Casimir bounds for Cr₁₂ as a triangulated polyhedron with 12 vertices

All 12 sites are Cr³⁺ (s = 3/2). H = Σ J Sᵢ·Sⱼ over 30 bonds (model values, cm⁻¹):
J = 16 on the path 1–2–…–12, 1–3, 1–11, 1–12, 2–4, 2–5, 2–11, 3–6, 3–12, 4–6, 5–8, 5–9, 5–11, 6–8, 6–12, 7–10, 7–12, 8–10, 9–11, 10–12
Bound E₀, the lowest of its 1.7×10⁷ energies, by splitting H into solvable pieces.

Bounds are rounded outwards (lower ones down, upper ones up). Gaps, the slack and its shares come from the printed numbers.

If H is a sum of pieces, E₀ is at least the sum of their lowest eigenvalues. S(A) sums the spins on the sites A, so S(A)² = Σ s(s+1) + 2Σ Sᵢ·Sⱼ. Two such spins of sizes a and b, coupled to c (written a ⊗ b → c), have S(A)·S(B) = [c(c+1) − a(a+1) − b(b+1)]/2. Images are under the 8 symmetries generated by (1 4)(5 11)(6 12)(8 10), (2 3)(5 6)(7 9)(11 12) and (1 7)(2 8)(3 10)(4 9)(6 11).

Minimizing each bond, E₀ ≥ −30×16×(3/2)×(3/2 + 1) = −1800. That would need S₅·S(2,4,6,8,9,11) = −6×3.75 = −22.5, below its minimum −15.

A star is a site with some of its neighbours. A linear program shares the couplings among stars:
  8 S₅·S(2,4,6,8,9,11) ≥ −8×(3/2)×(9 + 1) = −120; likewise S₆·S(3,4,5,7,8,12), S₁₁·S(1,2,5,9,10,12) and S₁₂·S(1,3,6,7,10,11)
  8 S₂·S(1,3,4,5,11) ≥ −8×(3/2)×(15/2 + 1) = −102; likewise S₃·S(1,2,4,6,12), S₈·S(5,6,7,9,10) and S₁₀·S(7,8,9,11,12)
  8 S₁·S(2,3,11,12) ≥ −8×(3/2)×(6 + 1) = −84; likewise S₄·S(2,3,5,6), S₇·S(6,8,10,12) and S₉·S(5,8,10,11)
Pairs in several pieces get their full J: 2×8 = 16 on 1–2, 1–11, 2–3, 2–5, 5–6 (and pairs equivalent by symmetry). So E₀ ≥ −4×120 − 4×102 − 4×84 = −1224. No weights do better: ⟨Sᵢ·Sⱼ⟩ = −3 on 1–2, 5–6; −2.25 on 1–11, 2–3, 2–5 (and images) obeys all such inequalities at this energy. But it makes S(1,2,3)² = 11.25 + 2×(−2×3 − 2.25) = −5.25, below its minimum 0.75.

Adding triangles:
  4 S(1,2,3)² ≥ 4×(1/2)×(3/2) = 3; likewise S(2,3,4)², S(7,8,10)² and S(8,9,10)²
  4 S(1,2,11)² ≥ 4×(1/2)×(3/2) = 3 [8 images]
  4 S(1,11,12)² ≥ 4×(1/2)×(3/2) = 3; likewise S(4,5,6)², S(5,9,11)² and S(6,7,12)²
  4 S(2,5,11)² ≥ 4×(1/2)×(3/2) = 3; likewise S(3,6,12)², S(5,6,8)² and S(10,11,12)²
Pairs in several pieces get their full J: 2×8 = 16 on 1–2, 1–11, 2–3, 2–5, 5–6 (and pairs equivalent by symmetry). Subtract the squares' s(s+1) terms, 240×3.75 = 900. So E₀ ≥ 4×3 + 8×3 + 4×3 + 4×3 − 900 = −840. Bicliques such as S(2,6)·S(3,4,5) gain nothing.

S(A)², S(B)² and S(A)·S(B) commute, so mixed pieces are solvable too, bonded or not:
  (113/20) S₅·S(2,4,6,8,9,11) + (17/20) S(2,4,6,8,9,11)² is least at 3/2 ⊗ 4 → 5/2: (113/20)×(−15/2) + (17/20)×20 = −203/8 [4 images]
  (133/20) S₂·S(1,3,4,5,11) + (47/40) S(1,3,4,5,11)² is least at 3/2 ⊗ 7/2 → 2: (133/20)×(−27/4) + (47/40)×(63/4) = −4221/160 [4 images]
  −(9/10) S₂·S(5,6,8,9,12) + (7/40) S(5,6,8,9,12)² is least at 3/2 ⊗ 7/2 → 5: −(9/10)×(21/4) + (7/40)×(63/4) = −63/32 [8 images]
  (69/20) S₁·S(2,3,11,12) + (27/40) S(2,3,11,12)² is least at 3/2 ⊗ 3 → 3/2: (69/20)×(−6) + (27/40)×12 = −63/5 [4 images]
  −(17/20) S(1,2)·S(5,6,9) + (2/5) S(1,2)² + (11/40) S(5,6,9)² is least at 3 ⊗ 9/2 → 15/2: −(17/20)×(27/2) + (2/5)×12 + (11/40)×(99/4) = 21/160 [8 images]
  −(3/10) S(1,2)·S(6,10,12) + (7/40) S(1,2)² + (3/40) S(6,10,12)² is least at 3 ⊗ 9/2 → 15/2: −(3/10)×(27/2) + (7/40)×12 + (3/40)×(99/4) = −3/32 [8 images]
  −(6/5) S(1,11)·S(3,4,6) + (7/20) S(1,11)² + (3/5) S(3,4,6)² is least at 3 ⊗ 5/2 → 11/2: −(6/5)×(15/2) + (7/20)×12 + (3/5)×(35/4) = 9/20 [8 images]
  −(9/10) S₅·S(1,3,10,11) + (7/40) S(1,3,10,11)² is least at 3/2 ⊗ 3 → 9/2: −(9/10)×(9/2) + (7/40)×12 = −39/20 [8 images]
  (1/10) S₁·S₄ ≥ −(1/10)×(3/2)×(3/2 + 1) = −3/8; likewise S₇·S₉
Pairs in several pieces get their full J: 133/20 + 69/20 + 47/20 + 17/10 + 6/5 + 4/5 + 3×7/20 − 6/5 = 16 on 1–2; 2×47/20 + 1/10 − 4×6/5 = 0 on 1–4; 47/20 + 17/10 + 11/20 + 2×7/20 − 3/10 − 2×17/20 − 9/10 − 2×6/5 = 0 on 1–5; 17/10 − 2×17/20 = 0 on 1–7; 2×17/10 + 2×7/20 − 2×3/10 − 2×17/20 − 2×9/10 = 0 on 1–10; 113/20 + 69/20 + 47/20 + 17/10 + 6/5 + 7/10 + 11/20 + 2×7/20 − 3/10 = 16 on 1–11; 2×133/20 + 2×27/20 = 16 on 2–3; 133/20 + 113/20 + 17/10 + 27/20 + 6/5 + 3×7/20 + 3/20 − 17/20 − 9/10 = 16 on 2–5; 47/20 + 17/10 + 27/20 + 2×7/20 + 3/20 − 2×3/10 − 17/20 − 4×9/10 − 6/5 = 0 on 2–6; 17/10 + 2×7/20 − 2×3/10 − 2×9/10 = 0 on 2–8; 2×113/20 + 47/20 + 27/20 + 2×11/20 + 4×7/20 + 2×3/20 − 2×9/10 = 16 on 5–6; 2×17/10 + 4×7/20 − 4×6/5 = 0 on 5–12 (and pairs equivalent by symmetry). Subtract the squares' s(s+1) terms, (1049/10)×(15/4) = 3147/8. So E₀ ≥ −4×203/8 − 4×4221/160 − 8×63/32 − 4×63/5 + 8×21/160 − 8×3/32 + 8×9/20 − 8×39/20 − 2×3/8 − 3147/8 = −679.

Any state's mean energy bounds E₀ from above. A collinear state with 3, 4, 7, 8, 11 down frustrates 1–2, 1–12, 2–5, 3–4, 5–6, 5–9, 6–12, 7–8, 9–10, 10–12 and gives −20×36 + 10×36 = −360. In a coupled state Sᵢ acts as gᵢS(A) (projection theorem), with g = 1 at first. Joining A to B adds the energy K times the product S(A)·S(B), where K = Σ J gᵢgⱼ over the bonds between them:
  Align S(1,2,9) to 9/2: g = 1/3, inner bonds 16×2.25 = 36.
  Align S(3,5,7) to 9/2: g = 1/3.
  Align S(8,12) to 3: g = 1/2.
  S(1,2,9) with S₁₁, 9/2 ⊗ 3/2 → 3: product (12 − 24.75 − 3.75)/2 = −8.25, K = 3×16×(1/3) = 16, energy −132; g scales by (24.75 − 8.25)/12 = 11/8 and −3/8.
  S(8,12) with S₁₀, 3 ⊗ 3/2 → 3/2: product (3.75 − 12 − 3.75)/2 = −6, K = 2×16×(1/2) = 16, energy −96; g scales by (12 − 6)/3.75 = 8/5 and −3/5.
  S₄ with S(8,10,12), 3/2 ⊗ 3/2 → 3: product (12 − 3.75 − 3.75)/2 = 2.25, K = 0, energy 0; g scales by 1/2 and 1/2.
  S(3,5,7) with S(4,8,10,12), 9/2 ⊗ 3 → 9/2: product (24.75 − 24.75 − 12)/2 = −6, K = 2×16×(1/3)×(1/2) + 4×16×(1/3)×(2/5) + 16×(−3/10)×(1/3) = 184/15, energy −73.6; g scales by (24.75 − 6)/24.75 = 25/33 and 8/33.
  S(1,2,9,11) with S(3,4,5,7,8,10,12), 3 ⊗ 9/2 → 3/2: product (3.75 − 12 − 24.75)/2 = −16.5, K = 11174/1485, energy −5587/45; g scales by (12 − 16.5)/3.75 = −6/5 and 11/5.
  S(1…5,7…12) with S₆, 3/2 ⊗ 3/2 → 0: product (0 − 3.75 − 3.75)/2 = −3.75, K = 3×16×(5/9) + 16×(4/15) + 2×16×(16/75) = 37.76, energy −141.6.
So E₀ ≤ 36 − 132 − 96 − 73.6 − 5587/45 − 141.6 = −23911/45, with S = 0.

method | certified E₀ | relative gap to −600.40
30 bonds | ≥ −1800.00 | 200%
+ 376 stars | ≥ −1224.00 | 104%
+ 20 triangles | ≥ −840.00 | 40%
+ 43 bicliques | ≥ −840.00 | 40%
54 pieces as above | ≥ −679.00 | 13%
best mixed pieces found on pairs, ≤ 6 connected sites, stars or bicliques (0.2 s) | ≥ −673.63 | 12%
SDP, ⟨O†O⟩ ≥ 0 for O linear in the spins (13 moments, <0.1 s) | ≥ −798.83 | 33%
SDP, O quadratic (330 moments, 0.4 s) | ≥ −621.21 | 3.5%
collinear | ≤ −360.00 | 40%
coupled | ≤ −531.35 | 12%
matrix-product state (80 multiplets kept, S = 0, 3 s) | ≤ −600.40 | 0

Uncertified ⟨Sᵢ·Sⱼ⟩, averaged over images, in the matrix-product state (coupled state in brackets): −0.30 (−0.24) on 1–2, −1.94 (−1.63) on 1–11, −2.55 (−2.45) on 2–3, −1.75 (−1.57) on 2–5, −0.12 (−0.18) on 5–6. The last split's slack, −600.4 + 679 = 78.6, divides among its pieces by how far their means in that state (from unrounded correlations) exceed their minima:
piece | mean | minimum | share with images
−1.2 S(1,11)·S(3,4,6) + 0.35 S(1,11)² + 0.6 S(3,4,6)² | 2.94 | 0.45 | 25%
−0.85 S(1,2)·S(5,6,9) + 0.4 S(1,2)² + 0.275 S(5,6,9)² | 1.7 | 21/160 | 16%
3.45 S₁·S(2,3,11,12) + 0.675 S(2,3,11,12)² | −9.7 | −12.6 | 15%
6.65 S₂·S(1,3,4,5,11) + 1.175 S(1,3,4,5,11)² | −24.0 | −4221/160 | 12%
−0.9 S₂·S(5,6,8,9,12) + 0.175 S(5,6,8,9,12)² | −0.9 | −63/32 | 11%
−0.3 S(1,2)·S(6,10,12) + 0.175 S(1,2)² + 0.075 S(6,10,12)² | 0.67 | −3/32 | 8%
−0.9 S₅·S(1,3,10,11) + 0.175 S(1,3,10,11)² | −1.33 | −1.95 | 6%
5.65 S₅·S(2,4,6,8,9,11) + 0.85 S(2,4,6,8,9,11)² | −24.15 | −25.375 | 6%
0.1 S₁·S₄ | −0.18 | −0.375 | <0.5%
Rounding makes the shares total 99%.